A two-electron CdTe quantum dot in a magnetic field

Two electrons move in a continuous plane with ħω₀ = 3 meV of parabolic confinement and a perpendicular field of 0.7 T. CdTe is modelled by one band with m* = 0.096, dielectric constant 10.2 and |g*| = 1.6, taking 1 hartree = 27211.4 meV and μ_B = 0.057884 meV/T as exact. Is the ground state a singlet or a triplet?

Bounds on ε, on energies and on the fields at which levels change order are rounded outwards (lower ones down, upper ones up). Percentages come from the printed bounds.

In meV, ½ħω_c = 0.057884 × 0.7/0.096 = 0.422071, ħω = √(3² + 0.422071²) = 3.02955, and the effective hartree is 27211.4 × 0.096/10.2² = 25.1086. So the relative motion is p² + r²/4 + λ/r with λ = √(25.1086/3.02955) = 2.87887. If λ/r raises its lowest level of angular momentum m by ε, the energy is 3.02955(2 + m + ε) − 0.422071m, less 1.6 × 0.057884 × 0.7 = 0.064830 for the triplets of odd m. Only m ≥ 0 can win.

In the free state, Bazley gives ε ≥ min(λ/⟨r⟩, 2), and first order ε ≤ λ⟨r⟩/(2m + 1). The tangent 1/r ≥ 3/2a − r²/2a³ leaves an oscillator.
m | ⟨r⟩ | Bazley | a | tangent | first order
0 | √(π/2) | 2.000 | 2 | 2.1592 + 1(√0.2803 − 1), so 1.688 | 3.609
1 | (3/2)√(π/2) | 1.531 | 2.3 | 1.8775 + 2(√0.5268 − 1), so 1.329 | 1.805
2 | (15/8)√(π/2) | 1.225 | 2.7 | 1.5994 + 3(√0.7075 − 1), so 1.122 | 1.354

Now let f be that state times n powers of r. Rayleigh–Ritz gives upper bounds, and the inner projection λ/r ≥ λ|g⟩⟨g|r|g⟩⁻¹⟨g|, on the functions g = (free Hamiltonian − energy)f, gives lower ones.
m | at λ = 0 | simple bounds | n = 8
0 | 6.059 | [12.118, 16.993] | [12.87593, 12.87594]
1 | 8.602 | [13.239, 14.071] | [13.41079, 13.41080]
2 | 11.274 | [14.985, 15.377] | [15.12364, 15.12365]
The tangent at a = 3 puts m = 3 above 16.808 even with the Zeeman term, and rises by about 2.3 for each further m. So the ground state is the m = 0 singlet, with the m = 1 triplet 0.53485 to 0.53487 meV higher. Of the listed m, the simple bounds would leave m = 0 and 1 open.

The first five m have these energies at other fields, where a higher m may lie lower.
B (T) | ħω | λ | m = 0 | m = 1 | m = 2 | m = 3 | m = 4
0 | √(9 + 0²) = 3.000 | 2.893 | [12.774, 12.775] | [13.783, 13.784] | [15.829, 15.830] | [18.270, 18.271] | [20.895, 20.896]
0.175 | √(9 + 0.1055²) = 3.002 | 2.892 | [12.780, 12.781] | [13.668, 13.669] | [15.627, 15.628] | [17.947, 17.948] | [20.485, 20.486]
0.35 | √(9 + 0.21104²) = 3.0074 | 2.889 | [12.799, 12.800] | [13.568, 13.569] | [15.442, 15.443] | [17.645, 17.646] | [20.099, 20.100]
1.05 | √(9 + 0.6331²) = 3.066 | 2.862 | [13.001, 13.002] | [13.308, 13.309] | [14.872, 14.873] | [16.640, 16.641] | [18.792, 18.793]
1.4 | √(9 + 0.84414²) = 3.1165 | 2.838 | [13.173, 13.174] | [13.260, 13.261] | [14.685, 14.686] | [16.255, 16.256] | [18.275, 18.276]
2.1 | √(9 + 1.266²) = 3.256 | 2.777 | [13.650, 13.651] | [13.313, 13.314] | [14.491, 14.492] | [15.700, 15.701] | [17.492, 17.493]

These selected pairs of levels provably change order:
m | n | between (T) | width/upper end | time
0 and 1 | 2 | 1.26 and 2.50 | 50% | 0.39 s
0 and 1 | 3 | 1.5398 and 1.5409 | 0.071% | 0.26 s
0 and 1 | 4 | 1.54024 and 1.54026 | 0.0013% | 0.24 s
1 and 3 | 8 | 6.42607 and 6.42608 | 0.00016% | 0.27 s
1 and 2 | 8 | 10.89518 and 10.89519 | 9.2×10⁻⁵% | 0.34 s